Testing six moments of three qubits

X, Y, Z are Pauli matrices. Does any state have these means?
  (a) ⟨Z₃⟩ = 0.9, ⟨X₂X₃⟩ = 0.1, ⟨Z₁X₂⟩ = −0.3, ⟨Z₁X₃⟩ = 0.3, ⟨Z₁Z₂⟩ = 0.8, ⟨Z₂X₃⟩ = 0.1
  (b) ⟨Z₃⟩ = −0.9, ⟨X₂X₃⟩ = −0.4, ⟨Z₁X₂⟩ = 0.1, ⟨Z₁X₃⟩ = −0.1, ⟨Z₁Z₂⟩ = 0.4, ⟨Z₂X₃⟩ = 0.2
  (c) ⟨Z₃⟩ = −0.6, ⟨X₂X₃⟩ = 0.6, ⟨Z₁X₂⟩ = 0.2, ⟨Z₁X₃⟩ = −0.5, ⟨Z₁Z₂⟩ = −0.1, ⟨Z₂X₃⟩ = 0
  (d) ⟨Z₃⟩ = −0.2, ⟨X₂X₃⟩ = −1, ⟨Z₁X₂⟩ = −0.2, ⟨Z₁X₃⟩ = −0.2, ⟨Z₁Z₂⟩ = −0.4, ⟨Z₂X₃⟩ = 0.4

(a) For A = x₁ + x₂·Z₁Z₂ + x₃·iY₂ + x₄·Z₂X₃ + x₅·iZ₂Y₃ with real x, every state has ⟨A†A⟩ = xᵀMx ≥ 0. Here Mᵢⱼ is the real part of ⟨Oᵢ†Oⱼ⟩, for the operators O in A:
  M₁₁ = 1; M₁₂ = ⟨Z₁Z₂⟩; M₁₃ = 0; M₁₄ = ⟨Z₂X₃⟩; M₁₅ = 0
  M₂₂ = 1; M₂₃ = ⟨Z₁X₂⟩; M₂₄ = ⟨Z₁X₃⟩; M₂₅ = 0
  M₃₃ = 1; M₃₄ = ⟨X₂X₃⟩; M₃₅ = 0
  M₄₄ = 1; M₄₅ = −⟨Z₃⟩
  M₅₅ = 1
With the given numbers, M = [[1, 0.8, 0, 0.1, 0], [0.8, 1, −0.3, 0.3, 0], [0, −0.3, 1, 0.1, 0], [0.1, 0.3, 0.1, 1, −0.9], [0, 0, 0, −0.9, 1]]. No principal 2 × 2 minor is negative. Completing squares,
  10xᵀMx = (1/10)(−9x₄ + 10x₅)² + (1/10)(10x₁ + 8x₂ + x₄)² + (1/45)(11x₂ + 5x₃ + 9x₄)² + (1/1845)(41x₂ − 190x₃)² − (415/41)x₃².

The squared forms are independent, so a negative coefficient makes xᵀMx negative for some x, and no state has these means. For example, A = 2 − 3Z₁Z₂ − iY₂ + 4Z₂X₃ + 3iZ₂Y₃ demands 39 − 12⟨Z₁Z₂⟩ + 16⟨Z₂X₃⟩ + 6⟨Z₁X₂⟩ − 24⟨Z₁X₃⟩ − 8⟨X₂X₃⟩ − 24⟨Z₃⟩ ≥ 0, but 39 − 12·0.8 + 16·0.1 + 6·(−0.3) − 24·0.3 − 8·0.1 − 24·0.9 = −0.4.

(b) With the given numbers, M = [[1, 0.4, 0, 0.2, 0], [0.4, 1, 0.1, −0.1, 0], [0, 0.1, 1, −0.4, 0], [0.2, −0.1, −0.4, 1, 0.9], [0, 0, 0, 0.9, 1]]. Completing squares,
  10xᵀMx = (1/10)(9x₄ + 10x₅)² + (2/5)(5x₁ + 2x₂ + x₄)² + (1/10)(x₂ + 10x₃ − 4x₄)² + (1/830)(83x₂ − 14x₄)² − (279/830)x₄².

No state has these means: A = 1 − Z₁Z₂ − 2iY₂ − 5Z₂X₃ + 4iZ₂Y₃ demands 47 − 2⟨Z₁Z₂⟩ − 10⟨Z₂X₃⟩ + 4⟨Z₁X₂⟩ + 10⟨Z₁X₃⟩ + 20⟨X₂X₃⟩ + 40⟨Z₃⟩ ≥ 0, but 47 − 2·0.4 − 10·0.2 + 4·0.1 + 10·(−0.1) + 20·(−0.4) + 40·(−0.9) = −0.4.

(c) With the given numbers, M = [[1, −0.1, 0, 0, 0], [−0.1, 1, 0.2, −0.5, 0], [0, 0.2, 1, 0.6, 0], [0, −0.5, 0.6, 1, 0.6], [0, 0, 0, 0.6, 1]]. Completing squares,
  10xᵀMx = (2/5)(3x₄ + 5x₅)² + (1/10)(10x₁ − x₂)² + (2/5)(x₂ + 5x₃ + 3x₄)² + (1/70)(−31x₂ + 14x₄)² − (148/35)x₂².

No state has these means: A = Z₁Z₂ − iY₂ + 2Z₂X₃ − iZ₂Y₃ demands 7 − 2⟨Z₁X₂⟩ + 4⟨Z₁X₃⟩ − 4⟨X₂X₃⟩ + 4⟨Z₃⟩ ≥ 0, but 7 − 2·0.2 + 4·(−0.5) − 4·0.6 + 4·(−0.6) = −0.2.

(d) With the given numbers, M = [[1, −0.4, 0, 0.4, 0], [−0.4, 1, −0.2, −0.2, 0], [0, −0.2, 1, −1, 0], [0.4, −0.2, −1, 1, 0.2], [0, 0, 0, 0.2, 1]]. Completing squares,
  5xᵀMx = (1/5)(x₄ + 5x₅)² + (1/5)(5x₁ − 2x₂ + 2x₄)² + (1/5)(−x₂ + 5x₃ − 5x₄)² + (1/25)(10x₂ − 3x₄)² − (34/25)x₄².

No state has these means: A = 1 − 2iY₂ − 2Z₂X₃ demands 9 − 4⟨Z₂X₃⟩ + 8⟨X₂X₃⟩ ≥ 0, but 9 − 4·0.4 + 8·(−1) = −0.6.